A four-state model of the dipole moment μ_z of triplet HNS, bounded by hand

HNS lies in the yz plane, with z pointing from N to S and H on the +y side. It has N–H = 1.02 Å, N–S = 1.57 Å and ∠HNS = 127°. Take the Coulomb Hamiltonian Ĥ of 10 electrons (14 more are frozen) in 8 orbitals: 7a′² 8a′² 9a′² 2a″² 10a′¹ 3a″¹ of Hartree–Fock (ROHF) in cc-pVDZ, and the 2 virtual combinations closest to the STO-3G space. A is the dipole moment μ_z, Σqz over all charges q, about the centre of nuclear charge (in D).

Keep only the ROHF determinant Φ and the normalized parts 9a′ 2a″ → 10a′ 3a″ of ĤΦ, 2a″ → 3a″ of AΦ and 9a′ 2a″ → 3a″ 11a′ of ĤΦ. In that order, rounding defines a finite model. With rows separated by semicolons, the energy above Φ's, in 0.01 Eh, is
H = [0, 6, 0, 7; 6, 35, 7, 5; 0, 7, 25, 8; 7, 5, 8, 80],
and A = −0.409 + 0.1B, with
B = [0, 0, 34, 0; 0, −7, 27, 0; 34, 27, 32, 25; 0, 0, 25, 22].
Enclose ⟨B⟩ in the lowest eigenvector ψ of H, whose eigenvalue is E₀. Bounds are rounded outwards.

The bounds on s² and 2sΔ, and the second proof's energy U, are rounded up before they are used. Widths and the percentage come from the printed numbers.

Without its first row and column, H has Gershgorin discs that start at 35 − 7 − 5 = 23, 25 − 7 − 8 = 10 and 80 − 5 − 8 = 67. By interlacing, its second eigenvalue is at least β = 10. The discs of B give −54 ≤ B ≤ 118. A trial vector with mean energy U and variance σ² is within an angle of ψ whose sine s obeys s² ≤ σ²/(σ² + (β − U)²). If B has mean b and variance Δ² in it, splitting ψ along and across it gives b − 2sΔ − s²(b + 54) ≤ ⟨B⟩ ≤ b + 2sΔ + s²(118 − b).

Φ itself has U = b = 0, σ² = 6² + 7² = 85 and Δ² = 34² = 1156. So s² ≤ 85/(85 + 10²) ≈ 0.460, 2sΔ ≤ 46.2, and ⟨B⟩ lies in [−72, 101].

First-order perturbation theory gives (1, −6/35, 0/25, −7/80), and 20 times that rounds to v = (20, −3, 0, −2). Then v·v = 413, Hv = (−32, 5, −37, −35) and Bv = (0, 21, 549, −44), so U = −585/413 ≈ −1.41646, σ² = 3643/413 − U² ≈ 6.8145, b = 25/413 ≈ 0.061 and Δ² = 303778/413 − b² ≈ 735.5. So s² ≤ 6.8145/(6.8145 + 11.416²) ≈ 0.0497, 2sΔ ≤ 12.1, and ⟨B⟩ lies in [−15, 19].

Correcting each entry but the first by its residual over H_ii − U gives (20, −3 − 0.8/36.4, 37/26.4, −2 + 37.8/81.4), and 5 times that rounds to v = (100, −15, 7, −8). Then v·v = 10338, Hv = (−146, 84, 6, 41) and Bv = (238, 294, 3019, −1), so U = −16146/10338 ≈ −1.561811, σ² = 30089/10338 − U² ≈ 0.47127, b = 40531/10338 ≈ 3.921 and Δ² = 9257442/10338 − b² ≈ 880.1. So s² ≤ 0.47127/(0.47127 + 11.562²) ≈ 0.00352, 2sΔ ≤ 3.53, and ⟨B⟩ lies in [0.1, 7.9].

A second proof needs no gap. If H + λB − L is positive, its mean in ψ gives λ⟨B⟩ ≥ L − E₀ ≥ L − U, with U = −1.561 from the last v. Each L is just under the lowest eigenvalue of H + λB, found numerically, at the best of 12 round λ of each sign. For λ = 0.02 and L = −1.511 that matrix is [1.511, 6, 0.68, 7; 6, 36.371, 7.54, 5; 0.68, 7.54, 27.151, 8.5; 7, 5, 8.5, 81.951]. Eliminating from the last row up, exactly but shown rounded, leaves [0.9131, 5.5729, −0.046; 5.5729, 36.0659, 7.0214; −0.046, 7.0214, 26.2694], then [0.913, 5.5852; 5.5852, 34.1892], and finally 0.913 − 5.5852²/34.1892 ≈ 0.0006. All pivots are positive, so ⟨B⟩ ≥ (−1.511 + 1.561)/0.02 = 2.5.

For λ = −0.02 and L = −1.66 that matrix is [1.66, 6, −0.68, 7; 6, 36.8, 6.46, 5; −0.68, 6.46, 26.02, 7.5; 7, 5, 7.5, 81.22]. Eliminating from the last row up, exactly but shown rounded, leaves [1.0567, 5.5691, −1.3264; 5.5691, 36.4922, 5.9983; −1.3264, 5.9983, 25.3274], then [0.9872, 5.8832; 5.8832, 35.0716], and finally 0.9872 − 5.8832²/35.0716 ≈ 0.0003. All pivots are positive, so ⟨B⟩ ≤ (−1.66 + 1.561)/(−0.02) = 4.95.

The second proof's interval is 3.2 times narrower than the first proof's best. Together they put ⟨B⟩ in [2.5, 4.95], and this model's ⟨A⟩ in [−0.159, 0.086] D. Diagonalization (uncertified) gives E₀ = −1.572, a second eigenvalue of 21.4 against β = 10, and ⟨B⟩ = 3.724, of whose size the width is 66%. With all ³A″ states of these orbitals, ⟨A⟩ would be −0.39; the bounds cover neither the truncation nor the rounding.